An electron and a repulsive charge in a spherical cavity with a Neumann wall: Temple and Lehmann bounds

In effective atomic units, H = −½∇² + 1/r acts in the 3D continuum region r < 6, with ∂ψ/∂r = 0 at r = 6. Enclose E, the lowest level with ℓ = 0. Levels are counted within that sector.

Bounds, including intermediate ones, are rounded outwards (lower ones down, upper ones up). Gaps and percentages come from the printed numbers.

If E < ρ ≤ E₂, the second level, then (H − E)(H − ρ) ≥ 0. That gives Temple's E ≥ ⟨H⟩ − variance/(ρ − ⟨H⟩) whenever ⟨H⟩ < ρ. Since 1/r ≥ 1/6, and the second level without it is at least 0.2804, E₂ ≥ 0.4470. Rounding down, take ρ = 0.44.

Put r = 6x and write the radial function as f(x). On 0 < x < 1,
  Hf = [−x f″ − 2f′ + 12f]/(72x).
The measure is x² dx, and f needs f′(1) = 0. The first three basis functions are
  f₁ = 1,  Hf₁ = (1/6)/x
  f₂ = 2x − x²,  Hf₂ = −(1/18)/x + 5/12 − (1/6)x
  f₃ = 3x² − 2x³,  Hf₃ = −1/4 + (5/6)x − (1/3)x²
i, j | ⟨fᵢ, fⱼ⟩ | ⟨fᵢ, Hfⱼ⟩ | ⟨Hfᵢ, Hfⱼ⟩
1, 1 | 1/3 | 1/12 | 1/36
1, 2 | 3/10 | 5/72 | 7/432
2, 2 | 29/105 | 17/270 | 2/135
1, 3 | 4/15 | 7/120 | 5/432
2, 3 | 1/4 | 47/840 | 1/81
3, 3 | 29/126 | 11/210 | 23/1890

Alone, f₁ has ⟨H⟩ = 1/4 ≈ 0.250 and variance 0.02083. Subtracting 0.02083/0.19 ≈ 0.110 gives E ≥ 0.140.
The 2×2 secular equation 1872ε² − 2120ε + 385 = 0 has roots 0.22718 and 0.90531 (rounded up), so E ≤ 0.22718. Lehmann's vector, which maximizes the Temple bound, is near
  f = f₁ + 5f₂ = 1 + 10x − 5x²,
  Hf = −(1/9)/x + 25/12 − (5/6)x,
with ⟨H⟩ = 889/3870 ≈ 0.2297158 and variance 0.0019464. Subtracting 0.0019464/0.21028 ≈ 0.0092562 gives E ≥ 0.22045.
The 3×3 secular equation 396ε³ − 1111ε² + 749ε − 117 = 0 has roots 0.22568, 0.69434 and 1.8856 (rounded up), so E ≤ 0.22568. Lehmann's vector is near
  f = f₁ + 2f₂ + 6f₃ = 1 + 4x + 16x² − 12x³,
  Hf = (1/18)/x − 2/3 + (14/3)x − 2x²,
with ⟨H⟩ = 17167/76068 ≈ 0.225679655 and variance 9.9564e-6. Subtracting 9.9564e-6/0.21432 ≈ 0.000046456 gives E ≥ 0.2256331.

More polynomials close the gap, which is given relative to Δ = E₂ − E ≈ 0.465:
functions | Ritz upper | Temple with Ritz's vector | Lehmann lower | gap/Δ | seconds
1 | 0.26 | 0.14 | 0.14 | 0.26 | 0.001
2 | 0.2272 | 0.2113 | 0.2210 | 0.013 | 0.002
3 | 0.225677 | 0.225606 | 0.225637 | 8.6e-5 | 0.002
4 | 0.225677 | 0.225613 | 0.225642 | 7.5e-5 | 0.004
6 | 0.225674075 | 0.225674035 | 0.225674053 | 4.7e-8 | 0.005

The lower bound that each floor gives, with three functions (the last is min Hψ/ψ for a polynomial with one node):
floor | ρ | Lehmann
potential's minimum | 0.447 | 0.2256387
local energy | 0.69 | 0.2256723
At ρ = 0.44, raising the lower bound from 0.225637 to 0.225674053 closes 93% of the 3-function gap.

Local-energy bounds on the lowest level at four values of ℓ:
ℓ | lower | upper
0 | 0.22567 | 0.22568
1 | 0.27235 | 0.27236
2 | 0.35904 | 0.35905
3 | 0.48147 | 0.48148
So E lies below every level of ℓ = 1, 2 and 3.